Smearing bounds for an electron gas in four bands

Point charges Z fill space on a rigid background of charge density −3/(4πr_s³), with Coulomb forces, in Hartree units. We bound the ground-state energy per particle, ε, at r_s = 0.2, 2, 5 and 50.

Species | Fixed share | Z | Principal masses | Statistics
A | 0.4 | 1 | 1 | Fermi, two flavours
B | 0.2 | 1 | 3 | Fermi, two flavours
C | 0.3 | 1 | 4, 4, 80 | Fermi, two flavours
D | 0.1 | 1 | 8 | Fermi, six flavours

Bounds are rounded outwards (lower ones down, upper ones up) unless marked ≈, and each species' trial energy is rounded up. Gaps come from the printed numbers.

Following Lieb and Narnhofer, smear each charge over a radius R, with a share Q(y) of it within yR. By Newton's theorem that lowers the repulsion, and with the self-energies Z²α/R added the electrostatic energy is positive. Here α = (1 + ∫₀¹Q²/y² dy)/2. The background costs ZβR²/(2r_s³) more, with β = ∫₀¹y² dQ. The best R = r_s∛(Zα/β) bounds the potential energy by −cZ^(5/3)/r_s, where c = (3/2)∛(α²β).

(a) The density ∝ (1 + 2y)/y² has Q = (1/2)y + (1/2)y², so Q²/y² = 1/4 + (1/2)y + (1/4)y². Then 2α = 1 + 1/4 + 1/4 + 1/12 = 19/12, and β = 1/6 + 1/4 = 5/12. So ∛(α/β) = 1.239 and c ≤ 0.9588.

(b) The density ∝ (1 + 4y)(1 − y⁶)/y has Q = (36/91)y² + (96/91)y³ − (9/91)y⁸ − (32/91)y⁹, so Q²/y² = (1296/8281)y² + (6912/8281)y³ + (9216/8281)y⁴ − (648/8281)y⁸ − (576/1183)y⁹ − (6144/8281)y¹⁰ + (81/8281)y¹⁴ + (576/8281)y¹⁵ + (1024/8281)y¹⁶. Then 2α = 1 + 432/8281 + 1728/8281 + 9216/41405 − 72/8281 − 288/5915 − 6144/91091 + 27/41405 + 36/8281 + 1024/140777 = 10614204/7742735, and β = 18/91 + 288/455 − 36/455 − 288/1001 = 2322/5005. So ∛(α/β) = 1.139 and c ≤ 0.9028.

(c) The density ∝ (1 + 5y³)(1 − y⁴)/y² has Q = (40/57)y + (50/57)y⁴ − (8/57)y⁵ − (25/57)y⁸, so Q²/y² = 1600/3249 + (4000/3249)y³ − (640/3249)y⁴ + (2500/3249)y⁶ − (2800/3249)y⁷ + (64/3249)y⁸ − (2500/3249)y¹⁰ + (400/3249)y¹¹ + (625/3249)y¹⁴. Then 2α = 1 + 1600/3249 + 1000/3249 − 128/3249 + 2500/22743 − 350/3249 + 64/29241 − 2500/35739 + 100/9747 + 125/9747 = 3869006/2251557, and β = 40/171 + 100/171 − 40/399 − 20/57 = 440/1197. So ∛(α/β) = 1.327 and c ≤ 0.9712.

The uniform ball has α = β = 3/5 and c = 9/10, the best of these. Ideal Fermi seas, with the masses' geometric mean, bound the kinetic energy by (0.4 × 0.59986 + 0.2 × 0.12596 + 0.3 × 0.045606 + 0.1 × 0.014306)/r_s² ≈ 0.28025/r_s². From above, fermions take the best of a Fermi sea, a polarized one and a polarized determinant of Gaussians on a bcc lattice. The species are either mixed but independent, or apart in neutral domains, and the table has each one's energy per particle.

r_s | 0.2 | 2 | 5 | 50
ε ≥, (a) | 2.212 | −0.4094 | −0.1806 | −0.01907
ε ≥, (b) | 2.492 | −0.3814 | −0.1694 | −0.01795
ε ≥, (c) | 2.150 | −0.4156 | −0.1831 | −0.01932
ε ≥, uniform balls | 2.506 | −0.3800 | −0.1688 | −0.01789
A mixed | 13.309 (sea) | −0.0188 (sea) | −0.0469 (polarized) | −0.01051 (crystal)
B mixed | 1.810 (sea) | −0.1261 (crystal) | −0.0701 (crystal) | −0.00938 (crystal)
C mixed | −0.144 (sea) | −0.1803 (crystal) | −0.0895 (crystal) | −0.01103 (crystal)
D mixed | −0.379 (sea) | −0.1486 (crystal) | −0.0681 (crystal) | −0.00784 (crystal)
ε ≤, mixed | 5.605 | −0.1016 | −0.0664 | −0.01017
A apart | 25.333 (sea) | 0.0472 (sea) | −0.0474 (sea) | −0.01366 (crystal)
B apart | 6.918 (sea) | −0.1424 (polarized) | −0.1021 (crystal) | −0.01546 (crystal)
C apart | 0.626 (sea) | −0.2303 (crystal) | −0.1237 (crystal) | −0.01615 (crystal)
D apart | 0.072 (sea) | −0.2615 (crystal) | −0.1317 (crystal) | −0.01641 (crystal)
ε ≤, apart | 11.712 | −0.1048 | −0.0896 | −0.01504
best gap/(0.9/r_s) | 69% | 61% | 44% | 16%

With each species in its own neutral domain, the kinetic bound becomes 0.55281/r_s², so ε ≥ 9.320 at r_s = 0.2. That exceeds the upper bound, so there they don't separate in that way.